Sharing out the kinetic energy in He₃H₂⁷⁺ as a piece of the body-centred cubic lattice

Nuclei 1–5, of charges 2, 2, 1, 1, 2, are fixed at (0,0,1), (0,2,1), (1,1,0), (1,1,2) and (2,2,1), in units of 1.2/√3. An electron in ℝ³, at distances r₁, …, r₅ from them, has H = −½Δ − 2/r₁ − 2/r₂ − 1/r₃ − 1/r₄ − 2/r₅ in atomic units. How well do fragments of fewer than 5 nuclei bound its ground energy E from below?

Bounds are rounded outwards (lower ones down, upper ones up). Gaps, and the percentages of them closed, come from the printed bounds.

The point group C₂v makes the sites within {1,5} and {3,4} equivalent. The distances are
site | to 1 | to 2 | to 3 | to 4 | to 5
1 | 0 | 1.39 | 1.2 | 1.2 | 1.96
2 | 1.39 | 0 | 1.2 | 1.2 | 1.39
3 | 1.2 | 1.2 | 0 | 1.39 | 1.2

If H is an average of Hamiltonians with charges on fewer sites, E is at least the average of their ground energies, since H's ground state is a trial state for each of these fragments. If each fragment's weight is shared among its images under C₂v, it's enough to match the total charges 4 on {1,5}, 2 on {2} and 2 on {3,4}. Single atoms do best with charge 8 each and the weights 1/2, 1/4 and 1/4, which gives E ≥ −32. For more sites, a search with linear programs picks weights, and charges in steps of 0.5. Pairs are certified in spheroidal coordinates, larger fragments by Birman–Schwinger.

With nearest-neighbour pairs:
−½Δ − 6/r₁ − 2/r₃ (sites 1.2 apart) ≥ −19.68, weight 2/3
−½Δ − 6/r₂ − 2/r₃ (sites 1.2 apart) ≥ −19.68, weight 1/3
The charges add up: (2/3)(6) = 4 on {1,5}; (1/3)(6) = 2 on {2}; (2/3)(2) + (1/3)(2) = 2 on {3,4}. So E ≥ −(2/3)(19.68) − (1/3)(19.68) ≥ −19.68.

With all pairs:
−½Δ − 4/r₁ − 4/r₂ (sites 1.39 apart) ≥ −11.16, weight 1/2
−½Δ − 4/r₁ − 4/r₅ (sites 1.96 apart) ≥ −10.09, weight 1/4
−½Δ − 4/r₃ − 4/r₄ (sites 1.39 apart) ≥ −11.16, weight 1/4
The charges add up: (1/2)(4) + (1/4)(8) = 4 on {1,5}; (1/2)(4) = 2 on {2}; (1/4)(8) = 2 on {3,4}. So E ≥ −(1/2)(11.16) − (1/4)(10.09) − (1/4)(11.16) ≥ −10.90.

With triples:
−½Δ − 3/r₁ − 2.5/r₂ − 3/r₅ (sites 1.39, 1.96, 1.39 apart) ≥ −8.32, weight 11/18
−½Δ − 2/r₁ − 2.5/r₃ − 2.5/r₄ (sites 1.2, 1.2, 1.39 apart) ≥ −7.33, weight 7/72
−½Δ − 2.5/r₁ − 3/r₃ − 3/r₄ ≥ −9.53, weight 1/18
−½Δ − 2/r₂ − 2.5/r₃ − 2.5/r₄ (sites 1.2, 1.2, 1.39 apart) ≥ −7.33, weight 17/72
The charges add up: (11/18)(6) + (7/72)(2) + (1/18)(2.5) = 4 on {1,5}; (11/18)(2.5) + (17/72)(2) = 2 on {2}; (7/72)(5) + (1/18)(6) + (17/72)(5) = 2 on {3,4}. So E ≥ −(11/18)(8.32) − (7/72)(7.33) − (1/18)(9.53) − (17/72)(7.33) ≥ −8.06.

With quadruples:
−½Δ − 1.5/r₁ − 2/r₂ − 2/r₃ − 2/r₄ (sites 1.39, 1.2, 1.2, 1.2, 1.2, 1.39 apart) ≥ −7.36, weight 1/5
−½Δ − 2/r₁ − 2/r₂ − 1.5/r₃ − 2/r₅ (sites 1.39, 1.2, 1.96, 1.2, 1.39, 1.2 apart) ≥ −6.87, weight 3/10
−½Δ − 2.5/r₁ − 2/r₂ − 1.5/r₃ − 2.5/r₅ ≥ −7.96, weight 1/2
The charges add up: (1/5)(1.5) + (3/10)(4) + (1/2)(5) = 4 on {1,5}; (1/5)(2) + (3/10)(2) + (1/2)(2) = 2 on {2}; (1/5)(4) + (3/10)(1.5) + (1/2)(1.5) = 2 on {3,4}. So E ≥ −(1/5)(7.36) − (3/10)(6.87) − (1/2)(7.96) ≥ −7.52.

All 5 nuclei together, with 13 Sturmian shells each, give −7.263 ≤ E ≤ −7.252 in 2.3 s. Gaps are measured from −7.252.
fragments | site sets tried | lower | gap/(−E) | previous gap closed | added time
atoms | 3 | −32 | 341% | – | –
nearest-neighbour pairs | 2 | −19.68 | 171% | 50% | 0.4 s
all pairs | 5 | −10.90 | 50% | 71% | 0.2 s
triples | 5 | −8.06 | 11% | 78% | 17 s
quadruples | 3 | −7.52 | 3.7% | 67% | 12 s

By weight, the chosen pairs are 1.53 apart, against 1.33 over all 10 pairs. Searching again without one pair and its equivalents takes −10.90 to −11.48 for {1,5}, −10.94 for {1,2} and −10.94 for {3,4}. The pair bound lets each fragment choose its own state, with these uncertified moments:
state | ⟨−½Δ⟩ | ⟨1/r⟩ at 1,5 | ⟨1/r⟩ at 2 | ⟨1/r⟩ at 3,4
{1,2}, charges 4, 4 | 7.20 | 2.29 | 2.29 | –
{1,5}, charges 4, 4 | 7.76 | 2.23 | – | –
{3,4}, charges 4, 4 | 7.20 | – | – | 2.29
all 5 | 1.9 | 1.03 | 1.43 | 1.08
On average they pay 7.34 of kinetic energy for 18.2 of attraction, where the real state pays 1.9 for 9.2.

The nuclei repel by at least 18.53, so the −19.68 from nearest-neighbour pairs, unlike the atoms' bound, puts this geometry above −2, the energy of He⁺ and 4 distant bare nuclei.